Ground state of 30 particles with the Riesz repulsion 1/r² in a hard-walled disc

30 identical classical particles are confined to the disc ρ ≤ 1 in 2 dimensions. Each of the 435 pairs adds v = 1/r², with r the straight-line distance. Enclose the lowest energy E₀ over all configurations.

Bounds are rounded outwards (lower ones down, upper ones up). Gaps come from the printed bounds.

The tangent in r² at r = 1.44 gives v ≥ 0.9645 − 0.23257r² (rounded outwards). All points lie in a ball of squared radius 1, so Σ_pairs r² ≤ 900, and E₀ ≥ 210. A regular 30-gon at ρ = 1 has the distances 0.209, 0.416, 0.618, 0.813, 1, 1.176, 1.338, 1.486, 1.618, 1.732, 1.827, 1.902, 1.956, 1.989, 2. Unrounded, they give v = 22.88, 5.783, 2.618, 1.511, 1.000, 0.7236, 0.5584, 0.4527, 0.3820, 0.3333, 0.2996, 0.2764, 0.2613, 0.2528, 0.2500, so E₀ ≤ 1124.

The best of 600 numerical descents (one mirror line), with its particles grouped by ρ, and with distances and energies from the unrounded positions:
particles | ρ | azimuths φ (°) | nearest r | Σv within
2 | 0.192 | 14 194 | 0.383 | 6.816
9 | 0.57 to 0.62 | 25 65 104 144 184 225 264 304 344 | 0.39 to 0.4 | 84.770
19 | 1 | 0 19 38 57 76 95 114 133 152 171 190 209 228 247 266 284 303 322 341 | 0.327 | 285.054
Pairs between rows add 55.812 (1 with 2), 39.432 (1 with 3), 264.975 (2 with 3). The total, verified and rounded up, gives E₀ ≤ 736.86.

Let K(x, x′) = Σ_m K_m(ρ, ρ′) cos m(φ − φ′). If each K_m is a positive semidefinite form in a few functions of ρ, then Σ_ij K, with i = j included, is a sum of squares. Subtracting it and sharing the one-body terms among the pairs gives E₀ ≥ 435 min [v − 2K(x, x′) + W(x) + W(x′)] with W = −K(x, x)/29. With functions adapted to the trial configuration above, a semidefinite program picks K at sampled positions, and the minimum is then bounded rigorously on small cells that cover all positions. Its dual, the relaxed optimum, is a pair distribution that no configuration need have. The table gives its (uncertified) particle count and mean ρ in zones cut midway between the rows above, omitting zones with under 0.01 and merging neighbours whose means nearly coincide. Gaps are relative to 30a|v′(a)| = 554, with a = 0.329 the median nearest distance.
functions for m = 0, 1, … | relaxed optimum | lower bound | gap | seconds
4 2 2 1 1 1 | 3.77 at 0.39, 26.23 at 1 | 523 | 39% | 6.1
5 3 3 2 2 2 1 1 | 2.59 at 0.36, 2.78 at 0.48, 24.63 at 1 | 622 | 21% | 6.9
6 5 4 4 3 3 3 2 2 2 1 1 1 | 1.45 at 0.13, 7.71 at 0.55, 20.84 at 1 | 719.1 | 3.2% | 8.4
9 7 6 6 6 5 5 4 4 3 3 3 2 2 2 1 1 1 1 | 2.24 at 0.21, 8.42 at 0.59, 19.34 at 1 | 735.38 | 0.27% | 14
11 9 9 8 8 7 7 7 6 6 5 5 5 4 4 3 3 3 2 2 2 1 1 1 1 1 | 2.24 at 0.21, 8.41 at 0.59, 19.35 at 1 | 735.53 | 0.24% | 23

A harmonic costs nothing on a thin ring where its own sum vanishes. On the trial's largest row, the unrounded angles give Σ_ij cos m(φ − φ′) = 0.0003, 0.01, 5×10⁻⁵, 9×10⁻⁸, 6×10⁻⁵, 1×10⁻⁶, 0.002, 0.0003, 0.01, 0.01, 0.0004, 0.004, 7×10⁻⁶, 0.0003 for m = 1 to 14. Of the best kernel's gap of 1.33 (with shares from unrounded values), 27% is the trial's Σ_ij K, led by m = 0 (20%). Passing from sampled positions to whole cells loses 48%, and the rest is pairs above the minimum.

The number n of particles with ρ < 0.8125 is 11 in the trial and 10.65 in the best kernel's relaxed optimum. Once n is fixed, pairs with two, one or no particles there can have separate minima. For n = 11 a new kernel gives 55 × 1.77336 + 209 × 1.69484 + 171 × 1.66161 ≥ 735.89. One more kernel is made for n = 0 to 10 together and one for n = 12 to 30 together (45 s in all), and each n takes the best bound from any kernel, the earlier ones included:
n | E, at least
0 to 8 | 742.59
9 | 739.57
10 | 736.45
11 | 735.89
12 | 739.12
13 | 744.55
14 to 30 | 750.10
Bounds above 736.86 rule out all but n = 10 and 11 for a ground state. In all, 735.89 ≤ E₀ ≤ 736.86, a gap of 0.18% against the tangent's 95%.